Ising model on the star lattice: how to share the energy among clusters

The infinite star lattice has sites (0,−5), (−5,0), (5,0), (3,1), (1,3), (0,5), repeated with periods (4,4) and (−4,8), with metric R² = x² + xy + y². Each site has a spin σ = ±1, and H = Σ J σᵢσⱼ, counting each pair once, with couplings labelled by symmetry class.

class | R² | example | pairs per site
1 | 3 | (5,0) to (3,1) | 1
2 | 4 | (3,1) to (1,3) | 1/2
4 | 25 | (5,0) to (0,5) | 1

Bound the ground-state energy per site, E₀, for (J₁, J₂, J₄) = (3, 1, −1), (5, −5, 2) and (4, −1, 2).

With spatial averages C = ⟨σᵢσⱼ⟩, the energy per site is E = J₁C₁ + (1/2)J₂C₂ + J₄C₄. If a cluster's energy ε averages to E over its symmetry images, then E₀ ≥ min ε. Equal shares divide each coefficient by the number of such terms in the cluster. Optimized shares, from a linear program, move weight between terms that are congruent under the lattice's symmetries. Consistent marginals also allow differences of congruent products that are not in H, which average to zero too. Every bound is checked exactly on all states. The clusters need not be nested, and a site's letter also stands for its value.

sites | cluster | terms in C₁, C₂, C₄ | states up to symmetry
4 | a (5,0), b (3,1), c (1,3), d (0,5) | 2, 1, 1 | 10
6 | a (4,−1), b (5,0), c (3,1), d (1,3), e (−1,4), f (0,5) | 6, 1, 2 | 24
7 | a (4,−1), b (5,0), c (7,0), d (3,1), e (8,1), f (1,3), g (0,5) | 5, 2, 2 | 72
9 | a (4,−1), b (9,−1), c (5,0), d (7,0), e (3,1), f (8,1), g (1,3), k (−1,4), l (0,5) | 9, 2, 4 | 272
12 | a (5,−5), b (3,−4), c (4,−3), d (4,−1), e (9,−1), f (5,0), g (7,0), k (3,1), l (8,1), m (1,3), o (−1,4), p (0,5) | 12, 3, 6 | 752

The 6-site cluster can be checked by hand. The table below lists its states up to symmetry and a flip of all spins, with their sums of the terms in C₁, C₂, C₄, and their energies.
For (3, 1, −1), equal shares for (C₁, C₂, C₄) are (1/2, 1/2, −1/2), which gives ε₁ ≥ −5/2. Adding −(1/6)(ab + ef) + (1/12)(ac + bc + de + df), which averages to 0, gives ε₁′ ≥ −13/6.
For (5, −5, 2), equal shares are (5/6, −5/2, 1), which gives ε₂ ≥ −37/6. Adding −(2/3)(ab + ef) + (1/3)(ac + bc + de + df), which averages to 0, gives ε₂′ ≥ −29/6.
For (4, −1, 2), equal shares are (2/3, −1/2, 1), which gives ε₃ ≥ −23/6. Adding −(1/6)(ab + ef) + (1/12)(ac + bc + de + df), which averages to 0, gives ε₃′ ≥ −7/2.

abcdef | sums of its terms | 2ε₁ | 6ε₁′ | 6ε₂ | 6ε₂′ | 6ε₃ | 2ε₃′
++++++ | 6, 1, 2 | 5 | 15 | 27 | 27 | 33 | 11
+++++− | 2, 1, 0 | 3 | 10 | −5 | −1 | 5 | 2
++++−− | 2, 1, −2 | 5 | 13 | −17 | −25 | −7 | −3
+++−++ | 2, −1, 2 | −1 | −5 | 37 | 29 | 23 | 7
+++−+− | 2, −1, 0 | 1 | 4 | 25 | 29 | 11 | 4
+++−−− | 6, −1, −2 | 7 | 21 | 33 | 33 | 15 | 5
++−++− | −2, −1, 0 | −3 | −10 | 5 | 1 | −5 | −2
++−+−− | −2, −1, −2 | −1 | −7 | −7 | −23 | −17 | −7
++−−++ | −2, 1, 2 | −3 | −13 | −13 | −29 | 1 | −1
++−−+− | −2, 1, 0 | −1 | −4 | −25 | −29 | −11 | −4
+−+++− | −2, 1, 2 | −3 | −7 | −13 | −5 | 1 | 1
+−++−+ | −2, 1, −2 | 1 | 5 | −37 | −29 | −23 | −7
+−+−+− | −2, −1, 2 | −5 | −13 | 17 | 25 | 7 | 3
+−+−−+ | −2, −1, −2 | −1 | −1 | −7 | 1 | −17 | −5

For (3, 1, −1), take σ = −1 only where x + y ≡ 0, 3, 5 mod 8 (12-site cell). Its moments (C₁, C₂, C₄) are (−1/3, −1/3, 1), so E₀ ≤ −13/6. The table gives a lowest state of each cluster under equal shares, and its lower bounds. Gaps, in brackets, are relative to the ordering energy (a uniformly random configuration’s energy minus this one’s), 13/6. Consistent marginals gain nothing over optimized shares on these clusters. An entry “same” repeats the bound to its left.

sites | lowest state | equal | optimized
4 | +−−+ | −7/2 (62%) | same
6 | +−+−+− | −5/2 (15%) | −13/6
7 | +−+−−+− | −33/10 (52%) | −13/6
9 | ++−+−−++− | −5/2 (15%) | −13/6
12 | ++−−−+−++−−+ | −13/6 | same

So E₀ = −13/6. On 6 sites equal shares pick +−+−+−, which, averaged over the cluster's symmetries, gives ⟨ac⟩ = 0 but ⟨ab⟩ = −1, although these are congruent.

For (5, −5, 2), take σ = +1 only where y ≡ 0 mod 2 (6-site cell). Its moments are (−1/3, 1, −1/3), so E₀ ≤ −29/6. Gaps, in brackets, are relative to the ordering energy, 29/6. Consistent marginals gain nothing over optimized shares on these clusters.

sites | lowest state | equal | optimized
4 | +−−+ | −11/2 (14%) | same
6 | +−++−+ | −37/6 (28%) | −29/6
7 | +−−−+−+ | −15/2 (55%) | −29/6
9 | +−−−−+−−+ | −37/6 (28%) | −29/6
12 | +−+++−−+−+−+ | −11/2 (14%) | −29/6

So E₀ = −29/6.

For (4, −1, 2), take σ = −1 only where x − y ≡ 1, 2, 3 mod 8 (12-site cell). Its moments are (−1/3, 1/3, −1), so E₀ ≤ −7/2. Gaps, in brackets, are relative to the ordering energy, 7/2. Consistent marginals gain nothing over optimized shares on these clusters.

sites | lowest state | equal | optimized
4 | +−+− | −11/2 (57%) | same
6 | +−++−+ | −23/6 (9.5%) | −7/2
7 | +−−−+−+ | −49/10 (40%) | −7/2
9 | +−−−−+−−+ | −23/6 (9.5%) | −7/2
12 | ++−+−−−−+−−+ | −7/2 | same

So E₀ = −7/2.

The linear programs for the two largest clusters took 0.1 s on 9 sites and 0.2 s on 12 sites.